One- and two-photon Jaynes–Cummings model with a Kerr term: lowest level of a sector

A doublet (σz = ±1, σ₊ = σ₋† = |↑⟩⟨↓|) couples to an untruncated oscillator a. In units of a's quantum,
H = a†a + 0.5σz + 0.05a†²a² + 0.2(a²σ₊ + a†²σ₋) + (aσ₊ + a†σ₋).
Enclose the lowest energy E among the states that H connects to |1,↓⟩ (one quantum).

Bounds, which may include a small safety margin, are rounded outwards (lower ones down, upper ones up). Gaps and misses come from the printed numbers.

a²σ₊ annihilates |1,↓⟩, and aσ₊ and a†²σ₋ alternately generate |1,↓⟩, |0,↑⟩, |2,↓⟩, |1,↑⟩, |3,↓⟩, …. In this chain d(n) = ⟨n|H|n⟩ and β(n) = ⟨n−1|H|n⟩², counting sites from 0.
|j+1,↓⟩: d(2j) = (j+1) − 0.5 + 0.05j(j+1) = 0.05j² + 1.05j + 0.5, β(2j) = 0.04j(j+1).
|j,↑⟩: d(2j+1) = 0.05j² + 0.95j + 0.5, β(2j+1) = j+1.
Thus d = 0.5, 0.5, 1.6, 1.5, 2.8, 2.6, 4.1, 3.8, … and β = 0, 1, 0.08, 2, 0.24, 3, 0.48, 4, ….

For any weight q > 0, a link can lower the energy by at most qψ(n)² + (β/q)ψ(n−1)², by a completed square. So H ≥ diag R, with R(n) = d(n) − q(n) − β(n+1)/q(n+1) and q(0) = 0. The weights q(2j) = 0.625(j+1) and q(2j+1) = j+1 give, for n ≥ 1,
R(2j) = 0.05j² + 1.05j + 0.5 − 0.625(j+1) − 1 = 0.05j² + 0.425j − 1.125,
R(2j+1) = 0.05j² + 0.95j + 0.5 − (j+1) − 0.064(j+1) = 0.05j² − 0.114j − 0.564.
So R = −0.5, −0.564, −0.65, −0.628, −0.075, … and E ≥ R(2) = −0.65.

Now keep sites 0 to 5 exact. For the tail, q(2j) = 0.64(j+1) and q(2j+1) = 0.8(j+1) give, for n ≥ 1,
R(2j) = 0.05j² + 1.05j + 0.5 − 0.64(j+1) − 1.25 = 0.05j² + 0.41j − 1.39,
R(2j+1) = 0.05j² + 0.95j + 0.5 − 0.8(j+1) − 0.0625(j+1) = 0.05j² + 0.0875j − 0.3625.
Beyond site 5, R(n) ≥ R(6) = 0.29 ≥ x = −0.538, so there the pivots of H − x, eliminated inwards by p(n) = d(n) − x − β(n+1)/p(n+1), are at least q(n). From q(6) = 2.56, rounding down:
p(5): 3.138 − 0.48/2.56 → 2.95
p(4): 3.338 − 3/2.95 → 2.321
p(3): 2.038 − 0.24/2.321 → 1.934
p(2): 2.138 − 2/1.934 → 1.103
p(1): 1.038 − 0.08/1.103 → 0.965
p(0): 1.038 − 1/0.965 → 0.001
All are positive, so E ≥ −0.538. The state ψ = (19, −20, 5, −4, 1) has Σψ² = 803 and Σdψ² = 180.5 + 200 + 40 + 24 + 2.8 = 447.3, and the links subtract 2(380√1 + 100√0.08 + 20√2 + 4√0.24) ≥ 877.05, so ⟨H⟩ ≤ (447.3 − 877.05)/803 ≤ −0.535.

The coupling lowers the level by S = d(0) − E ≈ 1.04. Each row is a separate certificate, whose pivots keep more digits than the worked ones.
last site kept | lower (pivots) | upper (chain cut there) | gap/S | time
1 | −0.93 (tail) | −0.49 | 0.42 | 3 ms
2 | −0.546 | −0.519 | 0.026 | 4 ms
3 | −0.5374 | −0.5353 | 0.0020 | 3 ms
5 | −0.536938 | −0.536892 | 4.4e-5 | 4 ms
6 | −0.5369261 | −0.5369165 | 9.2e-6 | 3 ms
8 | −0.536923212 | −0.536923140 | 6.9e-8 | 5 ms
(tail): set by the least R further out.

The bound −0.65 misses by 11% of S, of which 98.8% is ⟨R⟩ − R(2) and 1.2% the dropped squares. Uncertified, ⟨a†a⟩ ≈ 0.542 and ⟨σz⟩ ≈ 0.019.

Site 0 has the same d as a neighbour, so nondegenerate perturbation theory about it doesn't exist.

With the couplings scaled by λ, new round weights, and the miss and S taken from each row's upper bound:
λ | bound from the least R | E | its miss/S
0.25 | 0.24500 | [0.24799, 0.24800] | 1.2%
0.5 | −0.0200 | [−0.0080, −0.0079] | 2.4%
1.5 | −1.620 | [−1.118, −1.117] | 31%
2 | −2.850 | [−1.857, −1.856] | 42%
3 | −6.20 | [−4.16, −4.15] | 44%